Bounding H² instead of H: eight Majorana fermions with six couplings

The γᵢ are Hermitian, with γᵢγⱼ + γⱼγᵢ = 2δᵢⱼ, and act on 16 states, of both fermion parities. A string is a Hermitian product such as iγ₁γ₂, and squares to 1. Enclose the lowest eigenvalue E₀ of
  (a) H = iγ₁γ₃ + γ₁γ₂γ₃γ₇ + γ₁γ₄γ₆γ₇ + γ₂γ₃γ₅γ₇ − γ₃γ₄γ₅γ₆ − γ₃γ₄γ₆γ₈
  (b) H = 4iγ₁γ₃ − 3γ₁γ₂γ₃γ₇ + 3γ₁γ₄γ₆γ₇ + γ₂γ₃γ₅γ₇ − 3γ₃γ₄γ₅γ₆ − 4γ₃γ₄γ₆γ₈
  (c) H = iγ₁γ₃ − 4γ₁γ₂γ₃γ₇ + γ₁γ₄γ₆γ₇ + 3γ₂γ₃γ₅γ₇ + 3γ₃γ₄γ₅γ₆ − γ₃γ₄γ₆γ₈

Bounds are rounded outwards (lower ones down, upper ones up). Percentages come from the rounded numbers as printed.

(a) A sum Σ aP of mutually anticommuting strings squares to Σ a², so it is at least −√(Σ a²). Splitting the terms into such groups,
  iγ₁γ₃ + γ₂γ₃γ₅γ₇ + γ₁γ₄γ₆γ₇ ≥ −√(1 + 1 + 1) = −√3
  −γ₃γ₄γ₅γ₆ + γ₁γ₂γ₃γ₇ − γ₃γ₄γ₆γ₈ ≥ −√(1 + 1 + 1) = −√3
and E₀ ≥ −2√3 ≥ −3.4642.

In H², only commuting pairs leave cross terms:
  2(iγ₁γ₃)(γ₁γ₂γ₃γ₇) = 2iγ₂γ₇
  2(γ₁γ₂γ₃γ₇)(γ₁γ₄γ₆γ₇) = −2γ₂γ₃γ₄γ₆
  2(γ₁γ₄γ₆γ₇)(−γ₃γ₄γ₅γ₆) = −2γ₁γ₃γ₅γ₇
  2(γ₁γ₄γ₆γ₇)(−γ₃γ₄γ₆γ₈) = −2γ₁γ₃γ₇γ₈
  2(γ₂γ₃γ₅γ₇)(−γ₃γ₄γ₅γ₆) = −2γ₂γ₄γ₆γ₇
So H² = 6 + 2iγ₂γ₇ − 2γ₂γ₃γ₄γ₆ − 2γ₁γ₃γ₅γ₇ − 2γ₁γ₃γ₇γ₈ − 2γ₂γ₄γ₆γ₇.

Grouping again,
  −2γ₂γ₃γ₄γ₆ + 2iγ₂γ₇ − 2γ₁γ₃γ₅γ₇ − 2γ₁γ₃γ₇γ₈ ≤ √(4 + 4 + 4 + 4) = 4
  −2γ₂γ₄γ₆γ₇ ≤ 2
Thus H² ≤ 12 and E₀ ≥ −2√3 ≥ −3.4642.

Squaring once more helps. B = H² − 6 has B² = 20 + 8iγ₄γ₆, where
  8iγ₄γ₆ ≤ 8
so B ≤ 2√7 and E₀ ≥ −3.3603.

For an upper bound, start from the uniform mixture with γ₁γ₂γ₃γ₇ = γ₁γ₄γ₆γ₇ = −1. With c = cos θ and s = sin θ, U = exp(iθG/2) has U†PU = cP + i·sPG if P anticommutes with G. Apply U in turn for
  G = γ₃γ₄γ₆γ₇, c₁ = 21/29, s₁ = −20/29
  G = iγ₁γ₂γ₄γ₆γ₇γ₈, c₂ = 15/17, s₂ = 8/17
  G = iγ₁γ₂γ₄γ₅γ₆γ₇, c₃ = 15/17, s₃ = −8/17
  G = iγ₁γ₂γ₃γ₄γ₅γ₆, c₄ = 12/13, s₄ = 5/13
Only products of the fixed strings have nonzero means in the starting state, so ⟨iγ₁γ₃⟩ = s₁c₂c₃ = −4500/8381, ⟨γ₁γ₂γ₃γ₇⟩ = −c₂c₃c₄ = −2700/3757, ⟨γ₁γ₄γ₆γ₇⟩ = −c₁c₄ = −252/377, ⟨γ₂γ₃γ₅γ₇⟩ = −c₁s₄ = −105/377, ⟨γ₃γ₄γ₅γ₆⟩ = −c₂s₃ = 120/289, ⟨γ₃γ₄γ₆γ₈⟩ = s₂c₄ = 96/221. This gives ⟨H⟩ = −4500/8381 − 2700/3757 − 252/377 − 105/377 − 120/289 − 96/221 ≤ −3.0521.

Hence −3.3603 ≤ E₀ ≤ −3.0521, a gap of 10% of the trial energy's depth below the spectrum's mean (at 0). Numerically (uncertified) E₀ ≈ −3.36028, so the upper bound has over 99% of the slack.

(b) Grouping the terms,
  4iγ₁γ₃ + γ₂γ₃γ₅γ₇ + 3γ₁γ₄γ₆γ₇ ≥ −√(16 + 1 + 9) = −√26
  −3γ₃γ₄γ₅γ₆ − 3γ₁γ₂γ₃γ₇ − 4γ₃γ₄γ₆γ₈ ≥ −√(9 + 9 + 16) = −√34
and E₀ ≥ −√26 − √34 ≥ −10.9300.

The cross terms are
  2(4iγ₁γ₃)(−3γ₁γ₂γ₃γ₇) = −24iγ₂γ₇
  2(−3γ₁γ₂γ₃γ₇)(3γ₁γ₄γ₆γ₇) = 18γ₂γ₃γ₄γ₆
  2(3γ₁γ₄γ₆γ₇)(−3γ₃γ₄γ₅γ₆) = −18γ₁γ₃γ₅γ₇
  2(3γ₁γ₄γ₆γ₇)(−4γ₃γ₄γ₆γ₈) = −24γ₁γ₃γ₇γ₈
  2(γ₂γ₃γ₅γ₇)(−3γ₃γ₄γ₅γ₆) = −6γ₂γ₄γ₆γ₇
So H² = 60 − 24iγ₂γ₇ + 18γ₂γ₃γ₄γ₆ − 18γ₁γ₃γ₅γ₇ − 24γ₁γ₃γ₇γ₈ − 6γ₂γ₄γ₆γ₇.

Grouping again,
  18γ₂γ₃γ₄γ₆ − 24iγ₂γ₇ − 18γ₁γ₃γ₅γ₇ − 24γ₁γ₃γ₇γ₈ ≤ √(324 + 576 + 324 + 576) = 30√2
  −6γ₂γ₄γ₆γ₇ ≤ 6
Thus H² ≤ 66 + 30√2 and E₀ ≥ −10.4129.

Squaring once more helps. B = H² − 60 has B² = 1836 − 288iγ₄γ₆, where
  −288iγ₄γ₆ ≤ 288
so B ≤ 6√59 and E₀ ≥ −10.2999.

For an upper bound, start from the uniform mixture with γ₁γ₄γ₆γ₇ = −1, γ₃γ₄γ₆γ₈ = 1. Apply U in turn for
  G = γ₁γ₄γ₆γ₈, c₁ = 15/17, s₁ = −8/17
  G = iγ₅γ₈, c₂ = 4/5, s₂ = 3/5
  G = iγ₁γ₂γ₄γ₆γ₇γ₈, c₃ = 12/13, s₃ = 5/13
Then ⟨iγ₁γ₃⟩ = s₁c₃ = −96/221, ⟨γ₁γ₂γ₃γ₇⟩ = c₁c₂s₃ = 60/221, ⟨γ₁γ₄γ₆γ₇⟩ = −c₁ = −15/17, ⟨γ₂γ₃γ₅γ₇⟩ = 0, ⟨γ₃γ₄γ₅γ₆⟩ = c₁s₂ = 9/17, ⟨γ₃γ₄γ₆γ₈⟩ = c₁c₂c₃ = 144/221. This gives ⟨H⟩ = 4·(−96/221) − 3·(60/221) + 3·(−15/17) − 3·(9/17) − 4·(144/221) = −2076/221 ≤ −9.3936.

Hence −10.2999 ≤ E₀ ≤ −9.3936, a gap of 9.6% of the trial energy's depth below the spectrum's mean (at 0). Numerically E₀ ≈ −10.2998, so the upper bound has over 99% of the slack.

(c) Grouping the terms,
  iγ₁γ₃ + 3γ₂γ₃γ₅γ₇ + γ₁γ₄γ₆γ₇ ≥ −√(1 + 9 + 1) = −√11
  3γ₃γ₄γ₅γ₆ − 4γ₁γ₂γ₃γ₇ − γ₃γ₄γ₆γ₈ ≥ −√(9 + 16 + 1) = −√26
and E₀ ≥ −√11 − √26 ≥ −8.4157.

The cross terms are
  2(iγ₁γ₃)(−4γ₁γ₂γ₃γ₇) = −8iγ₂γ₇
  2(−4γ₁γ₂γ₃γ₇)(γ₁γ₄γ₆γ₇) = 8γ₂γ₃γ₄γ₆
  2(γ₁γ₄γ₆γ₇)(3γ₃γ₄γ₅γ₆) = 6γ₁γ₃γ₅γ₇
  2(γ₁γ₄γ₆γ₇)(−γ₃γ₄γ₆γ₈) = −2γ₁γ₃γ₇γ₈
  2(3γ₂γ₃γ₅γ₇)(3γ₃γ₄γ₅γ₆) = 18γ₂γ₄γ₆γ₇
So H² = 37 − 8iγ₂γ₇ + 8γ₂γ₃γ₄γ₆ + 6γ₁γ₃γ₅γ₇ − 2γ₁γ₃γ₇γ₈ + 18γ₂γ₄γ₆γ₇.

Grouping again,
  8γ₂γ₃γ₄γ₆ + 6γ₁γ₃γ₅γ₇ + 18γ₂γ₄γ₆γ₇ − 2γ₁γ₃γ₇γ₈ ≤ √(64 + 36 + 324 + 4) = 2√107
  −8iγ₂γ₇ ≤ 8
Thus H² ≤ 45 + 2√107 and E₀ ≥ −8.1049.

Squaring once more helps. B = H² − 37 has B² = 492 + 288iγ₄γ₆, where
  288iγ₄γ₆ ≤ 288
so B ≤ 2√195 and E₀ ≥ −8.0579.

For an upper bound, start from the uniform mixture with γ₃γ₄γ₅γ₆ = γ₂γ₃γ₅γ₇ = −1. Apply U for
  G = iγ₁γ₅, c₁ = 4/5, s₁ = 3/5
Then ⟨iγ₁γ₃⟩ = ⟨γ₁γ₄γ₆γ₇⟩ = ⟨γ₃γ₄γ₆γ₈⟩ = 0, ⟨γ₁γ₂γ₃γ₇⟩ = s₁ = 3/5, ⟨γ₂γ₃γ₅γ₇⟩ = ⟨γ₃γ₄γ₅γ₆⟩ = −c₁ = −4/5. This gives ⟨H⟩ = −4·(3/5) + 3·(−4/5) + 3·(−4/5) = −36/5 = −7.2.

Hence −8.0579 ≤ E₀ ≤ −7.2, a gap of 12% of the trial energy's depth below the spectrum's mean (at 0). Numerically E₀ ≈ −8.0578, so the upper bound has over 99% of the slack.